Inner projections for two particles on a sphere around a magnetic monopole, with Rydberg-dressed repulsion

Two charged particles on a sphere that is pierced evenly by four flux quanta have H = ½(π₁² + π₂²) + V, with V = 80/(1 + r⁶) along the chord r, for unit radius. The π are kinetic momenta, every Landau level is kept, and there is no Zeeman term. E is the lowest level with total angular momentum 0, whose states are spatially symmetric.

Bounds are rounded outwards (lower ones down, upper ones up). Gaps come from the printed numbers.

Write the state as f(r) times the free state in the lowest Landau level. On f, H = 2 + K + V, and means ⟨…⟩ have the weight r⁹ on [0, 2]. Here Krᵏ = ¼k(k + 10) rᵏ − k(k + 8) rᵏ⁻², so Kr² = −20 + 6r² and Kr³ = −33r + (39/4)r³. Its levels are 0, 6, 14, … ⟨Krᵏ⟩ = 0 and ⟨r⟩ = 20/11 give ⟨r²⟩ = 10/3, ⟨r³⟩ = 80/13, ⟨r⁴⟩ = 80/7, ⟨r⁵⟩ = 64/3, ⟨r⁶⟩ = 40, ⟨r⁷⟩ = 1280/17, ⟨r⁸⟩ = 1280/9, ⟨r⁹⟩ = 5120/19, ⟨r¹⁰⟩ = 512, ⟨r¹¹⟩ = 20480/21 and ⟨r¹²⟩ = 20480/11.

Schwarz's inequality gives V ≥ |g⟩⟨g|/⟨g²/V⟩ for any g. Choosing g = (K − ε)f makes this weaker repulsion solvable: it lifts as many of K's levels above ε as the quadratic form G = ⟨fg⟩ + ⟨g²/V⟩ has negative directions. Try f = 1, with Kf = 0 and 1/V = (1 + r⁶)/80:
⟨(1 + r⁶)f²⟩ = ⟨1 + r⁶⟩ = 1 + 40 = 41.
So G = (41/80)ε² − ε, negative from 0 to 1.951. Hence E − 2 ≥ 1.951.

At ε = 2.236, one level must be lifted:
f = 1 − 1.3r² + 0.24r³
g = 23.764 − 7.92r − 4.8932r² + 1.80336r³
⟨fg⟩ ≈ ⟨23.764 − 7.92r − 35.7864r² + 17.80272r³ + 4.46036r⁴ − 3.518736r⁵ + 0.4328064r⁶⟩ ≈ −7.14737
⟨g²/V⟩ ≈ ⟨7.0590962 − 4.705272r − 2.1229701r² + 2.0402298r³ − 0.057772702r⁴ − 0.22060503r⁵ + 7.0997475r⁶ − 4.705272r⁷ − 2.1229701r⁸ + 2.0402298r⁹ − 0.057772702r¹⁰ − 0.22060503r¹¹ + 0.040651341r¹²⟩ ≈ 7.14491.
G ≈ −0.00246 < 0, so E − 2 ≥ 2.236. Bazley's projection on 1, 2, 4, 8 and 16 of K's eigenfunctions gives 1.951, 2.2313, 2.23734, 2.2378570 and 2.237858734.

Building f from the first n of 1, r², r³, …, with Rayleigh–Ritz in the same, encloses E − 2. Gaps are relative to V's shift of this level, about 2.24.
n | lower | upper | gap | time
2 | 2.2313 | 2.2398 | 0.38% | 10 ms
3 | 2.2367 | 2.2389 | 0.098% | 10 ms
4 | 2.23751 | 2.23796 | 0.020% | 20 ms
6 | 2.237841 | 2.237864 | 0.0010% | 20 ms
8 | 2.2378578 | 2.2378590 | 5.4×10⁻⁵% | 30 ms
12 | 2.2378587311 | 2.2378587354 | 1.9×10⁻⁷% | 90 ms
So, with Bazley's lower bound, 4.237858734 ≤ E ≤ 4.2378587354.